Temple's inequality for two electrons on an open chain of four sites

The bonds ⟨ij⟩ are 1–2, 2–3, 3–4. An up and a down electron hop with amplitude −t, and have energy U on the same site and V on bonded sites. Enclose the lowest eigenvalue E₀ for
  (a) t = 2; U = −2; V = 3
  (b) t = 3 on 2–3 and 2 elsewhere; U = 12; V = 3
  (c) t = 1; U = 4; V = 3

Bounds on energies and overlaps are rounded outwards (lower ones down, upper ones up). Percentages come from the rounded numbers as printed.

(a) Let ψ depend on the particles' sites, in the order named. No off-diagonal element is positive, so by Perron–Frobenius some ground state is nonnegative and has every symmetry. Up to the site permutation (1 4)(2 3), and exchanging the electrons, the amplitudes (with their weights) are ψ₁ on [1,1] (2), ψ₂ on [1,2] (4), ψ₃ on [1,3] (4), ψ₄ on [1,4] (2), ψ₅ on [2,2] (2), ψ₆ on [2,3] (2). The weight w counts the configurations that share an amplitude. H is symmetric for the squared norm Σ wψ², and ⟨H⟩ = Σ wψ(Hψ)/Σ wψ². On the amplitudes, H acts as
  (Hψ)₁ = −2ψ₁ − 4ψ₂
  (Hψ)₂ = −2ψ₁ + 3ψ₂ − 2ψ₃ − 2ψ₅
  (Hψ)₃ = −2ψ₂ − 2ψ₄ − 2ψ₆
  (Hψ)₄ = −4ψ₃
  (Hψ)₅ = −4ψ₂ − 2ψ₅ − 4ψ₆
  (Hψ)₆ = −4ψ₃ − 4ψ₅ + 3ψ₆

Delete row and column 5. What is left maps (5, 3, 5, 5, 3) to (−22, −11, −22, −20, −11), so none of its levels is below the smallest entry-by-entry ratio of the second vector to the first (Barta). By interlacing, the second level of these equations is at least β = −22/5. Then ⟨(H − E₀)(H − β)⟩ ≥ 0 gives E₀ ≥ ⟨H⟩ − σ²/(β − ⟨H⟩), for a state of variance σ² with ⟨H⟩ < β (Temple), while E₀ ≤ ⟨H⟩.

ψ = (2, 2, 2, 1, 4, 3) has Hψ = (−12, −10, −12, −8, −28, −15), and
  ⟨ψ|ψ⟩ = 8 + 16 + 16 + 2 + 32 + 18 = 92
  ⟨ψ|Hψ⟩ = −48 − 80 − 96 − 16 − 224 − 90 = −554
  ⟨Hψ|Hψ⟩ = 288 + 400 + 576 + 128 + 1568 + 450 = 3410
So ⟨H⟩ = −554/92 = −277/46 ≤ −6.0217 and σ² = 3410/92 − (554/92)² ≈ 0.8039. In terms of the three sums, Temple's bound is (β⟨ψ|Hψ⟩ − ⟨Hψ|Hψ⟩)/(β⟨ψ|ψ⟩ − ⟨ψ|Hψ⟩), so E₀ ≥ [−(22/5)·(−554) − 3410]/[−(22/5)·92 + 554] = −2431/373 ≥ −6.5175.

ψ = (6, 6, 6, 4, 15, 9) has Hψ = (−36, −36, −38, −24, −90, −57), and
  ⟨ψ|ψ⟩ = 72 + 144 + 144 + 32 + 450 + 162 = 1004
  ⟨ψ|Hψ⟩ = −432 − 864 − 912 − 192 − 2700 − 1026 = −6126
  ⟨Hψ|Hψ⟩ = 2592 + 5184 + 5776 + 1152 + 16200 + 6498 = 37402
So ⟨H⟩ = −6126/1004 = −3063/502 ≤ −6.1015 and σ² = 37402/1004 − (6126/1004)² ≈ 0.0235. Then E₀ ≥ [−(22/5)·(−6126) − 37402]/[−(22/5)·1004 + 6126] ≥ −6.1155. This state's squared overlap with the ground state is at least (β − ⟨H⟩)/(β − E₀) (Eckart), and so by the lower bound at least 0.991.

Hence −6.1155 ≤ E₀ ≤ −6.1015, a gap of 0.34% of the trial energy's depth below the best unsymmetrized configuration (at −2). Numerically (uncertified) E₀ ≈ −6.1056, so the lower bound has 71% of the slack.

(b) Now
  (Hψ)₁ = 12ψ₁ − 4ψ₂
  (Hψ)₂ = −2ψ₁ + 3ψ₂ − 3ψ₃ − 2ψ₅
  (Hψ)₃ = −3ψ₂ − 2ψ₄ − 2ψ₆
  (Hψ)₄ = −4ψ₃
  (Hψ)₅ = −4ψ₂ + 12ψ₅ − 6ψ₆
  (Hψ)₆ = −4ψ₃ − 6ψ₅ + 3ψ₆

Delete row and column 3. What is left maps (1, 2, 1, 2, 3) to (4, 0, 0, −2, −3), so β = −1.

ψ = (0, 1, 2, 2, 1, 2) has Hψ = (−4, −5, −11, −8, −4, −8), and
  ⟨ψ|ψ⟩ = 4 + 16 + 8 + 2 + 8 = 38
  ⟨ψ|Hψ⟩ = −20 − 88 − 32 − 8 − 32 = −180
  ⟨Hψ|Hψ⟩ = 32 + 100 + 484 + 128 + 32 + 128 = 904
So ⟨H⟩ = −180/38 = −90/19 ≤ −4.7368 and σ² = 904/38 − (180/38)² ≈ 1.3518. Then E₀ ≥ [180 − 904]/[−38 + 180] = −362/71 ≥ −5.0986.

ψ = (2, 8, 15, 12, 6, 12) has Hψ = (−8, −37, −72, −60, −32, −60), and
  ⟨ψ|ψ⟩ = 8 + 256 + 900 + 288 + 72 + 288 = 1812
  ⟨ψ|Hψ⟩ = −32 − 1184 − 4320 − 1440 − 384 − 1440 = −8800
  ⟨Hψ|Hψ⟩ = 128 + 5476 + 20736 + 7200 + 2048 + 7200 = 42788
So ⟨H⟩ = −8800/1812 = −2200/453 ≤ −4.8565 and σ² = 42788/1812 − (8800/1812)² ≈ 0.0280. Then E₀ ≥ [8800 − 42788]/[−1812 + 8800] = −8497/1747 ≥ −4.8638. This state's squared overlap with the ground state is at least 0.998.

Hence −4.8638 ≤ E₀ ≤ −4.8565, a gap of 0.15% of the trial energy's depth below the best unsymmetrized configuration (at 0). Numerically E₀ ≈ −4.85993, so the lower bound has 53% of the slack.

(c) Now
  (Hψ)₁ = 4ψ₁ − 2ψ₂
  (Hψ)₂ = −ψ₁ + 3ψ₂ − ψ₃ − ψ₅
  (Hψ)₃ = −ψ₂ − ψ₄ − ψ₆
  (Hψ)₄ = −2ψ₃
  (Hψ)₅ = −2ψ₂ + 4ψ₅ − 2ψ₆
  (Hψ)₆ = −2ψ₃ − 2ψ₅ + 3ψ₆

Delete row and column 3. What is left maps (2, 2, 1, 3, 3) to (4, 1, 0, 2, 3), so β = 0.

ψ = (0, 1, 4, 4, 1, 2) has Hψ = (−2, −2, −7, −8, −2, −4), and
  ⟨ψ|ψ⟩ = 4 + 64 + 32 + 2 + 8 = 110
  ⟨ψ|Hψ⟩ = −8 − 112 − 64 − 4 − 16 = −204
  ⟨Hψ|Hψ⟩ = 8 + 16 + 196 + 128 + 8 + 32 = 388
So ⟨H⟩ = −204/110 = −102/55 ≤ −1.8545 and σ² = 388/110 − (204/110)² ≈ 0.0879. Then E₀ ≥ [−388]/[204] = −97/51 ≥ −1.9020.

ψ = (1, 3, 11, 12, 3, 6) has Hψ = (−2, −6, −21, −22, −6, −10), and
  ⟨ψ|ψ⟩ = 2 + 36 + 484 + 288 + 18 + 72 = 900
  ⟨ψ|Hψ⟩ = −4 − 72 − 924 − 528 − 36 − 120 = −1684
  ⟨Hψ|Hψ⟩ = 8 + 144 + 1764 + 968 + 72 + 200 = 3156
So ⟨H⟩ = −1684/900 = −421/225 ≤ −1.8711 and σ² = 3156/900 − (1684/900)² ≈ 0.0056. Then E₀ ≥ [−3156]/[1684] = −789/421 ≥ −1.8742. This state's squared overlap with the ground state is at least 0.998.

Hence −1.8742 ≤ E₀ ≤ −1.8711, a gap of 0.17% of the trial energy's depth below the best unsymmetrized configuration (at 0). Numerically E₀ ≈ −1.87223, so the lower bound has 64% of the slack.